Bounds on the spin states of a triangle of two-orbital ions with seven electrons

The cluster has six orbitals and seven electrons, with model parameters in eV:
- ions A, B and C: orbitals a and b at ε = 0, with a raised by 1; U = 1.5, J = 0.3
Each atom has Σ εᵢnᵢ + U Σ nᵢ↑nᵢ↓, plus Kanamori's (U − 5J/2)nᵢnⱼ − 2J Sᵢ·Sⱼ + J(c†ᵢ↑c†ᵢ↓cⱼ↓cⱼ↑ + h.c.) for each pair of its orbitals. The hopping −t Σσ (c†ᵢσ cⱼσ + h.c.) has t = 0.8 for A(a)–B(a), B(a)–C(a) and A(a)–C(a).

E(S) is this finite model's lowest energy with total spin S, measured from 6.91 eV, the rounded minimum without hopping. Which spin is lowest, and how much of the Hilbert space does a proof need?

Bounds are rounded outwards (lower ones down, upper ones up, after a tiny safety margin that can shift even round values). Unless stated otherwise, differences and percentages come from the printed numbers.

Write n(s) for an atom with n electrons and spin s. The atomic multiplets used below are
- A, B and C: 1(1/2) at 0 and 1; 2(0) at 1.456, 2.2 and 3.544; 2(1) at 1.6; 3(1/2) at 4 and 5; 4(0) at 8

Sort the states of spin S into classes by the multiplet on each atom, merging classes that differ by a symmetry of the bond pattern. If a state's parts have lengths xₖ, then ⟨H⟩ ≥ Σ fₖxₖ² − 2Σ τₖₗxₖxₗ, where fₖ is class k's atomic energy and τₖₗ, for l < k, is the norm of the hopping between two classes. So this comparison matrix's lowest eigenvalue bounds E(S) from below. H also conserves the parity of the electron count in each of {A(a), B(a), C(a)}, A(b), B(b) and C(b), so each parity sector can have its own matrix, and E(S) is at least the least of their bounds. Numerically a lowest state lies in (even, even, odd, even) for S = 1/2 and (odd, odd, even, odd) for S = 3/2. There the matrix has 14 classes for S = 1/2 and seven classes for S = 3/2, of which the table lists the main ones. Hopping within a class lowers f by the amount shown.

class | A B C | f | τ to earlier rows, S = 1/2 | τ to earlier rows, S = 3/2 | x² at the bound, S = 1/2 | true weight
1 | 3(1/2) 2(1) 2(0) | 0.146 | 0.783 within | no such state | 0.447 | 0.512
2 | 3(1/2) 2(1) 2(1) | 0.29 | no such state | – | – | –
3 | 3(1/2) 2(0) 2(0) | 0.746 | 0.783 within | no such state | 0.133 | 0.093
4 | 3(1/2) 2(1) 2(0) | 0.89 | no such state | – | – | –
5 | 3(1/2) 2(0) 2(0) | 1.002 | 1.37 to 1, 0.792 to 3 | no such state | 0.124 | 0.135
6 | 3(1/2) 3(1/2) 1(1/2) | 1.09 | 0.969 to 1, 0.969 to 3 | no such state | 0.181 | 0.160
7 | 3(1/2) 2(1) 2(0) | 1.146 | no such state | 1.25 to 2, 0.560 to 4, 0.800 within | – | –
8 | 3(1/2) 3(1/2) 1(1/2) | 2.09 | no such state | 1.13 to 2, 1.13 to 4, 0.792 to 7 | – | –
9 | 3(1/2) 2(1) 2(0) | 2.234 | 0.115 to 1, 0.142 to 6, 0.0169 within | no such state | 0.005 | 0.002
10 | 4(0) 2(0) 1(1/2) | 2.546 | 0.980 to 1, 0.566 to 3, 1.58 to 6 | no such state | 0.095 | 0.096
11 | 4(0) 2(1) 1(1/2) | 2.69 | no such state | 1.26 to 2, 0.566 to 4, 0.800 to 8, 0.800 within | – | –
12 | 3(1/2) 2(0) 2(0) | 3.09 | 0.142 to 1, 0.0821 to 3, 0.969 to 9 | no such state | 0.003 | 0.001
13 | 3(1/2) 3(1/2) 1(1/2) | 3.09 | 0.116 to 1, 0.116 to 3, 0.230 to 5, 0.792 to 9, 1.13 to 12 | no such state | 0.006 | <10⁻⁵
14 | 4(0) 2(1) 1(1/2) | 3.69 | 0.116 to 1, 0.792 to 9, 0.142 to 10, 0.800 to 13 | no such state | 0.002 | 0.00002
the rest | … | … | … | … | 0.004 | 0.0008

With their entries unrounded, the whole matrices' lowest eigenvalues are at least −2.472 and −2.142. Next, keep all states below a cut in f. Alone they give an upper bound. Keeping their coupling to the rest, whose own block is replaced by floors from its comparison matrix, gives a lower bound. For S = 1/2 the cuts keep 27, 114 and 204 of 210 states. The last row is a verified diagonalization, and the others took 0.3 s in all.

method | E(1/2) | E(3/2)
classes by charge alone | ≥ −3.743 | ≥ −2.988
classes by multiplet | ≥ −2.613 | ≥ −2.142
classes by multiplet and parity | ≥ −2.613 | ≥ −2.142
cut at 1 eV | [−2.613, −1.564] | [−2.142, −0.637]
cut at 3 eV | [−2.326, −2.313] | [−1.380, −1.371]
cut at 6 eV | [−2.322, −2.321] | [−1.379, −1.378]
all states | [−2.3218, −2.3217] | [−1.3787, −1.3786]

For S = 1/2 the multiplet bound in the sector shown misses the last row's upper end by 0.1503 eV, or 6.5% of |E(1/2)|, which measures the gain from hopping. Making the true state's couplings between classes all negative accounts for 9% of the unrounded slack; that part is interference around loops of classes. The ground state is a doublet, as the same diagonalization puts the spins not shown at or above −0.32 eV, and the quartet is 943.0 to 943.2 meV higher. Given its upper bound, the rows down to classes by multiplet already exclude the other spin shown.

With every hopping scaled, the bound by multiplet and parity and a numerical eigenvector give these brackets.

factor | E(1/2) | E(3/2) | width/|E(1/2)|
0.25 | [−0.3933, −0.3914] | [−0.117, −0.050] | 0.49%
0.5 | [−0.909, −0.864] | [−0.584, −0.302] | 5.2%
1.5 | [−4.635, −3.861] | [−3.793, −2.529] | 20%
2 | [−6.686, −5.427] | [−5.472, −3.702] | 23%